Bounds on the magnetization curve of the spin-1/2 Heisenberg antiferromagnet on a modulated simple cubic lattice, J = (2/3, 1/2, 1)

Spins 1/2 sit on an infinite simple cubic lattice with a periodic pattern of couplings. Its 3D cell has four sites (A1 to A4), and A4(1,0,0) is A4 shifted by (1,0,0) cells. Each cell's twelve bonds form three symmetry classes:
class 1, J₁ = 2/3: A1–A2, A1–A3, A2–A4, A3–A4 (making squares)
class 2, J₂ = 1/2: A1–A4(1,0,0), A1–A4(1,1,1), A2–A3(0,−1,0), A2–A3(0,0,1) (making chains)
class 3, J₃ = 1: A1–A2(1,1,0), A1–A3(1,0,1), A2–A4(1,0,1), A3–A4(1,1,0) (making squares)
H = Σ J Sᵢ·Sⱼ − h Σ Sᶻᵢ counts each bond once, with ħ = 1. Bound the ground-state energy per site e at every h ≥ 0, and the field h* at which all spins become polarized.

Decimal bounds and ranges are rounded outwards (lower ends down, upper ends up). Gaps and the trial energy's size come from the rounded bounds.

Let c₁, c₂, c₃ be the mean of ⟨S·S⟩ over each class, and m that of ⟨Sᶻ⟩. Then e = (2/3)c₁ + (1/2)c₂ + c₃ − hm. A piece with total spin T has Tᶻ ≤ T, so any rising line under its levels, plotted against T, is an operator inequality in Tᶻ. Averaged over the piece's symmetry copies, it holds for these means in any state. S₁, S₂, … are a piece's spins as listed, and a sum of spins shares its letter with its quantum number.

The bond A1–A2 has levels −3/4, 1/4 at T = 0, 1, so c₁ ≥ max[−3/4, 2m − 3/4].
The bond A1–A4(1,0,0) likewise gives c₂ ≥ max[−3/4, 2m − 3/4].
The bond A1–A2(1,1,0) likewise gives c₃ ≥ max[−3/4, 2m − 3/4].
(a) On the six-arm star {A1, A2, A3, A4(1,0,0), A2(1,1,0), A3(1,0,1), A4(1,1,1)}, K = S₂+…+S₇ and T = S₁+K give S₁·K = (1/2)T(T+1) − (1/2)K(K+1) − 3/8. Its lowest level for each T is −1, −3/2, −2, 3/2 at T = 1/2, 3/2, 5/2, 7/2, and Tᶻ averages to 7m. So
  2c₁ + 2c₂ + 2c₃ ≥ max[−2, (49/2)m − 43/4].
(b) On the square {A1, A4(2,1,1), A2(1,1,0), A3(1,0,1)} (opposite corners first), K = S₁+S₂, L = S₃+S₄ and T = K+L give K·L = (1/2)T(T+1) − (1/2)L(L+1) − (1/2)K(K+1). Its lowest level for each T is −2, −1, 1 at T = 0, 1, 2, and Tᶻ averages to 4m. So
  4c₃ ≥ max[−2, 4m − 2, 8m − 3].
(c) The square {A1, A4, A2, A3} (opposite corners first) has the levels of (b), and Tᶻ averages to 4m. So
  4c₁ ≥ max[−2, 4m − 2, 8m − 3].

Minimizing e under these, with c₁ ≤ 1/4, c₂ ≤ 1/4, c₃ ≤ 1/4 and |m| ≤ 1/2, gives a broken line:
h | optimal c₁, c₂, c₃ | optimal m | e ≥
0 to 2/3 | −1/2, 0, −1/2 | 0 | −5/6
2/3 to 8/3 | −5/16, −3/8, −5/16 | 3/16 | −17/24 − (3/16)h
8/3 to 13/3 | −1/4, −1/4, −1/4 | 1/4 | −13/24 − (1/4)h
above 13/3 | 1/4, 1/4, 1/4 | 1/2 | 13/24 − (1/2)h
As e is concave in h, and its slope is at least −1/2, only the corners need proof, each by a positive combination of the inequalities:
  h = 0: e = (1/2)(c₁ + c₂ + c₃) + (1/2)c₃ + (1/6)c₁ ≥ −1/2 − 1/4 − 1/12 = −5/6
  h = 2/3: e = (1/2)(c₁ + c₂ + c₃) + (1/2)(c₃ − m) + (1/6)(c₁ − m) ≥ −1/2 − 1/4 − 1/12 = −5/6
  h = 8/3: e = (1/2)(c₂ − 2m) + (c₃ − m) + (2/3)(c₁ − m) ≥ −3/8 − 1/2 − 1/3 = −29/24
  h = 13/3: e = (2/3)(c₁ − 2m) + (1/2)(c₂ − 2m) + (c₃ − 2m) ≥ −1/2 − 3/8 − 3/4 = −13/8

Trial states give upper bounds. In the cone state the spins have azimuth 0° at A1, 180° at A2, 180° at A3, 0° at A4, advancing by 180°, 180° and 180° per cell along the axes, and one polar angle θ. So e ≤ −(13/24) sin²θ + (13/24) cos²θ − (1/2)h cos θ, which is least at cos θ = (3/13)h, up to 1.
State 1 has all spins up: c₁ = 1/4, c₂ = 1/4, c₃ = 1/4 and m = 1/2, so e ≤ 13/24 − (1/2)h.

The pieces are added one at a time below. Gaps are relative to 0.541, the size of the trial energy at h = 0. The last column is what the inequalities allow once e is at most the trial energy, before that is rounded.
h | e ≥ from bonds | with (a) | with (b) | with (c) | e ≤ | gap | m over its saturated value
0 | −1.625 | −0.959 | −0.875 | −0.834 | −0.541 (cone) | 54% | ≤ 0.50
1 | −1.625 | −0.980 | −0.909 | −0.896 | −0.599 (cone) | 55% | ≤ 0.62
2 | −1.625 | −1.139 | −1.109 | −1.084 | −0.772 (cone) | 58% | ≤ 0.74
3 | −1.625 | −1.348 | −1.309 | −1.292 | −1.060 (cone) | 43% | 0.19 to 0.85
4 | −1.625 | −1.556 | −1.542 | −1.542 | −1.464 (cone) | 14% | 0.38 to 0.97

Above h = 13/3 the lower bound equals the polarized state's energy, so h* ≤ 13/3 < 4.334. The cone is lower than that state up to h = 13/3. So h* = 13/3 exactly.